Ground-state bootstrap of a double well coupled to two harmonic modes

On the whole of ℝ³, with ħ = 1, H = ½(p_x² + p_y² + p_z²) + V and
  V = 0.25(x² − 2)² + 0.5y² + 0.5x²y² + (z − x²/4)².
Bound the ground energy E₀ on both sides.

Bounds, including derived ones, are rounded outwards (lower ones down, upper ones up). Widths, growth factors and percentages come from the printed numbers, and keep two significant digits.

Expanded, V = 0.3125x⁴ + 0.5x²y² − 0.5x²z − x² + 0.5y² + z² + 1. The ground state is invariant under y → −y and x → −x. The partial derivatives of V are
  V_x = 1.25x³ + xy² − xz − 2x
  V_y = x²y + y
  V_z = −0.5x² + 2z
Stationarity, ⟨[H, O]⟩ = 0, gives
  O = xp_x: ⟨p_x²⟩ = 1.25⟨x⁴⟩ + ⟨x²y²⟩ − ⟨x²z⟩ − 2⟨x²⟩
  O = yp_y: ⟨p_y²⟩ = ⟨x²y²⟩ + ⟨y²⟩
  O = zp_z: ⟨p_z²⟩ = −0.5⟨x²z⟩ + 2⟨z²⟩
  O = p_z: −0.5⟨x²⟩ + 2⟨z⟩ = 0
So E₀ = ⟨ε⟩, with ε = 0.9375x⁴ + 1.5x²y² − 1.25x²z − 2x² + y² + 2z² + 1.

Every state has ⟨O†O⟩ ≥ 0, and the ground state also has ⟨O†[H, O]⟩ ≥ 0, as O cannot lower its energy. For O = ∂_x + W, with a polynomial W, these are ⟨P⟩ ≥ 0 and ⟨N⟩ ≥ 0, where
  P = xV_x + W² − W_x, N = ½V_xx − 2WV_x + 0.5|∇W|², and likewise in the other variables.

From below:
  O = ∂_x + 0.2x: P₁ = 1.25x⁴ + x²y² − x²z − 1.96x² − 0.2
  O = ∂_y + 0.9y: P₂ = x²y² + 1.81y² − 0.9
  O = ∂_z + 1.3z − 0.3x²: P₃ = 0.09x⁴ − 1.28x²z + 3.69z² − 1.3
  ε − 0.5P₁ − 0.5P₂ − 0.5P₃ = 0.2675x⁴ + 0.5x²y² − 0.11x²z − 1.02x² + 0.095y² + 0.155z² + 2.2
This equals 1.12 + 0.095y² + 0.5x²y² + vᵀGv, where the positive pivots of G's Gaussian elimination show that it is a sum of squares:
  v = (z, x², 1), G = [0.155, −0.055, 0; −0.055, 0.2675, −0.51; 0, −0.51, 1.08], pivots ≈ 0.16, 0.25, 0.031
Hence E₀ ≥ 1.12.

From above:
  O = ∂_x + 2x: N₄ = −5x⁴ − 4x²y² + 4x²z + 9.875x² + 0.5y² − 0.5z + 1
  O = ∂_y + 1.6y: N₅ = −3.2x²y² + 0.5x² − 3.2y² + 1.78
  O = ∂_z + 1.4z: N₆ = 1.4x²z − 5.6z² + 1.98
  −ε − 0.188N₄ − 0.343N₅ − 0.359N₆ − 0.047V_z = 0.0025x⁴ + 0.3496x²y² − 0.0046x²z − 0.0045x² + 0.0036y² + 0.0104z² − 2.50936
This equals −2.52 + 0.0036y² + 0.3496x²y² + vᵀGv:
  v = (z, x², 1), G = [0.0104, −0.0023, 0; −0.0023, 0.0025, −0.00225; 0, −0.00225, 0.01064], pivots ≈ 0.010, 0.0020, 0.0081
Hence E₀ ≤ 2.52.

Give weight 1 to x and y and weight 2 to z and each momentum. Both conditions, for all O up to a total weight, and stationarity, for products of two such O, form a semidefinite program in the moments. Its least and greatest ⟨H⟩ bound E₀, and its duals are checked exactly. The width between the bounds is relative to the zero-point energy, E₀ − min V ≈ 2.15.

constraints | free moments | lower | upper | width | seconds
⟨V⟩ with position moments only | 9 | 0 | none | — | 0.09
weight 2, without ⟨O†[H, O]⟩ ≥ 0 | 8 | 1.26 | none | — | 0.1
weight 2 (10 operators) | 8 | 1.26 | 2.51 | 0.58 | 0.2
weight 3 (22 operators) | 21 | 2.125 | 2.32 | 0.091 | 0.3
weight 4 (49 operators) | 41 | 2.14940 | 2.1520 | 0.0012 | 0.9
weight 5 (91 operators) | 84 | 2.1495355 | 2.1495424 | 3.2×10⁻⁶ | 5
weight 6 (168 operators) | 137 | 2.14953866 | 2.14953868 | 9.3×10⁻⁹ | 34

Trial states give E₀ ≤ 2.187 (Hartree product) and E₀ ≤ 2.1495411 (24 oscillator states a variable). The bootstrap's upper bound passes the first at weight 4.

With constraints left out at weight 4, each bound's distance from the opposite end of the best interval, [2.14953866, 2.14953868], grows by the factor in brackets:

restriction | lower | upper
momenta appear in no product | 2.115 (×250) | 2.43 (×110)
⟨O†[H, O]⟩ ≥ 0 only to weight 3, stationarity kept | 2.1424 (×51) | 2.32 (×69)
⟨O†O⟩ only to weight 3 | 2.1448 (×34) | 2.193 (×18)
no O of weight 4 acts on x | 2.128 (×160) | 2.31 (×65)
no O of weight 4 acts on y | 2.1480 (×11) | 2.200 (×21)

The same constraints bound other means. The further columns are uncertified.

mean of | certified at weight 4 | a loose optimum at weight 2, without ⟨O†[H, O]⟩ ≥ 0 | Hartree product state
z | [0.2285, 0.2298] | 0.51 | 0.21
x² | [0.9140, 0.9192] | 2.059 | 0.86
y² | [0.37774, 0.37835] | 0.50 | 0.37
z² | [0.42597, 0.42668] | 0.62 | 0.40
x²y² | [0.2966, 0.2982] | 0 within 10⁻⁴ | 0.31
y²z² | [0.15649, 0.15664] | not fixed | 0.15
x²z² | [0.4585, 0.4620] | not fixed | 0.34
x⁴ | [1.814, 1.829] | 4.239 | 1.59
p_x² | [0.4177, 0.4239] | 0.12 | 0.41

The loose optimum has ⟨x⁴⟩/⟨x²⟩² = 1.00, as if |x| took a single value, while the true ratio is in [2.146, 2.190]. A Gaussian with variances 0.64, 0.39 and 0.35, centred at (0, 0, 0.16), gives E₀ ≤ 2.262, above the best upper bound by 5.2% of the zero-point energy. The harmonic approximation min V + ½Σω, with min V ≈ 0 and ω ≈ 1.20, 1.73, 2.36, gives 2.645, which is provably too high.